Certified bond orders and spin densities of an acyclic C₁₂H₁₄ non-Kekulé diradical in the Hubbard model

The molecule is C₁₂H₁₄, with the SMILES [CH2]C(=C)C=CC=CC(=C)C([CH2])=C. Its 12 carbons, numbered in that order, have one π orbital each, and the 11 bonds are 1–2–3, 4–5–6–7–8–9, 10–11, 2–4, 8–10 and 10–12. The Hamiltonian is H = −t Σ hᵢⱼ + U Σ nᵢ↑nᵢ↓, where hᵢⱼ = Σσ (c†ᵢσ cⱼσ + h.c.) hops along a bond. Here t = 1 and U = 3, so energies are in units of t.

Consider the lowest state of this finite lattice model with 12 π electrons and total spin S = Sᶻ = 1, or the equal mixture if there are several. We bound its expectation values of 12 local operators X, such as h₈₉, Sᶻ₁, n₁↑n₁↓ and S₈·S₉. A bond's order is ⟨hᵢⱼ⟩/2.

Bounds are rounded outwards (lower ones down, upper ones up). Ratios and percentages come from the printed numbers.

The Hückel levels are ±2.098, ±1.894, ±1.414, ±0.931, ±0.382 and 0 (twice), so 12 free electrons leave an open shell, with two in the two orbitals at 0. A Lanczos vector of spin 1 over 627,264 determinants shows that the lowest triplet has ⟨H⟩ ≤ −7.3426, against −6.3983 for the best determinant found, a correlation energy of 0.9443. So that triplet's ⟨X⟩ lies between the least and greatest values over all moments that obey its ceiling on ⟨H⟩, make ⟨A†B⟩ a positive semidefinite matrix, and have ⟨A†Z⟩ = 0 for Z = Σnᵢ − 12 and the total Sᶻ − 1 and S⁺. They are also invariant under particle–hole conjugation and the four permutations of the atoms that preserve H. A and B run over 1, cᵢσ, nᵢ, nᵢ↑nᵢ↓, cᵢ↑cᵢ↓ and the spins Sᵢ and the families below, together with adjoints, spin-rotated images and i ↔ j.

level | added | moments | ⟨H⟩ ≥ | room under the ceiling | room/correlation energy | seconds for all X
1 | nᵢ↓cᵢ↑ on the 12 atoms | 533 | −8.1129 | 0.7703 | 82% | 4.4
2 | Sᶻᵢcⱼ↑ + S⁻ᵢcⱼ↓ on the 11 bonds | 990 | −7.6406 | 0.2980 | 32% | 20
3 | Sᶻᵢcₖ↑ + S⁻ᵢcₖ↓ on the 13 pairs i, k two bonds apart | 1830 | −7.4894 | 0.1468 | 16% | 83
4 | stationarity conditions, ⟨[H, A†B]⟩ = 0, true of any eigenstate, for A and B of the form cᵢ↑ or nᵢ↓cᵢ↑ | 1960 | −7.4874 | 0.1448 | 15% | 140

Each end of each interval on ⟨X⟩ has its own verified certificate.

X | free electrons | level 1 | level 2 | level 3 | level 4 | symmetry-averaged trial state
h₁₂ | 1.282 | [0.24, 1.42] | [0.58, 1.35] | [0.741, 1.281] | [0.817, 1.231] | 1.087
h₂₄ | 0.831 | [−0.26, 1.77] | [0.15, 1.50] | [0.331, 1.302] | [0.443, 1.157] | 0.747
h₄₅ | 1.586 | [−0.15, 1.93] | [0.45, 1.78] | [0.766, 1.678] | [0.833, 1.616] | 1.337
h₈₉ | 1.627 | [−0.19, 1.94] | [0.44, 1.80] | [0.712, 1.693] | [0.807, 1.643] | 1.350
h₈,₁₀ | 0.694 | [−0.32, 1.64] | [0.06, 1.34] | [0.234, 1.159] | [0.369, 1.009] | 0.655
h₈₉ − h₈,₁₀ | 0.933 | [−1.39, 1.93] | [−0.62, 1.51] | [−0.253, 1.294] | [−0.071, 1.116] | 0.695
Sᶻ₁ | 0.250 | [−0.30, 0.50] | [−0.17, 0.46] | [−0.028, 0.426] | [−0.019, 0.404] | 0.305
Sᶻ₁₀ | 0.000 | [−0.30, 0.41] | [−0.28, 0.28] | [−0.265, 0.179] | [−0.237, 0.127] | −0.095
n₁↑n₁↓ | 0.188 | [0.00, 0.22] | [0.019, 0.153] | [0.033, 0.129] | [0.046, 0.118] | 0.076
n₂↑n₂↓ | 0.250 | [0.02, 0.38] | [0.063, 0.258] | [0.086, 0.222] | [0.101, 0.217] | 0.151
S₈·S₉ | −0.248 | [−0.73, 0.73] | [−0.63, −0.01] | [−0.568, −0.145] | [−0.521, −0.159] | −0.424
S₈·S₁₀ | −0.045 | [−0.69, 0.69] | [−0.44, 0.14] | [−0.298, 0.071] | [−0.285, 0.068] | −0.091

Level 2 proves that the interaction lowers ⟨n₁↑n₁↓⟩. No level proves that bond 8–9 has a higher order than 8–10, that the interaction lowers ⟨S₈·S₉⟩ or that the spin density on atom 10 is negative, as in the trial state. Subtracting level 4's intervals of h₈₉ and h₈,₁₀ would give [−0.202, 1.274], 1.24 times as wide as bounding the difference itself. Stationarity narrows the intervals by 4% for S₈·S₁₀ up to 31% for h₈,₁₀.

A worse trial state raises the ceiling. At level 3 the interval for h₈,₁₀ then grows like this:

ceiling raised by | room | interval | width/√room
0 | 0.1468 | [0.234, 1.159] | 2.4
0.1 | 0.2468 | [0.099, 1.286] | 2.4
0.4 | 0.5468 | [−0.183, 1.533] | 2.3
2 | 2.1468 | [−1.036, 1.978] | 2.1

From the first row to the third, the width goes as the room to the power 0.47, near the ½ expected if the least energy at fixed ⟨X⟩ is quadratic in ⟨X⟩.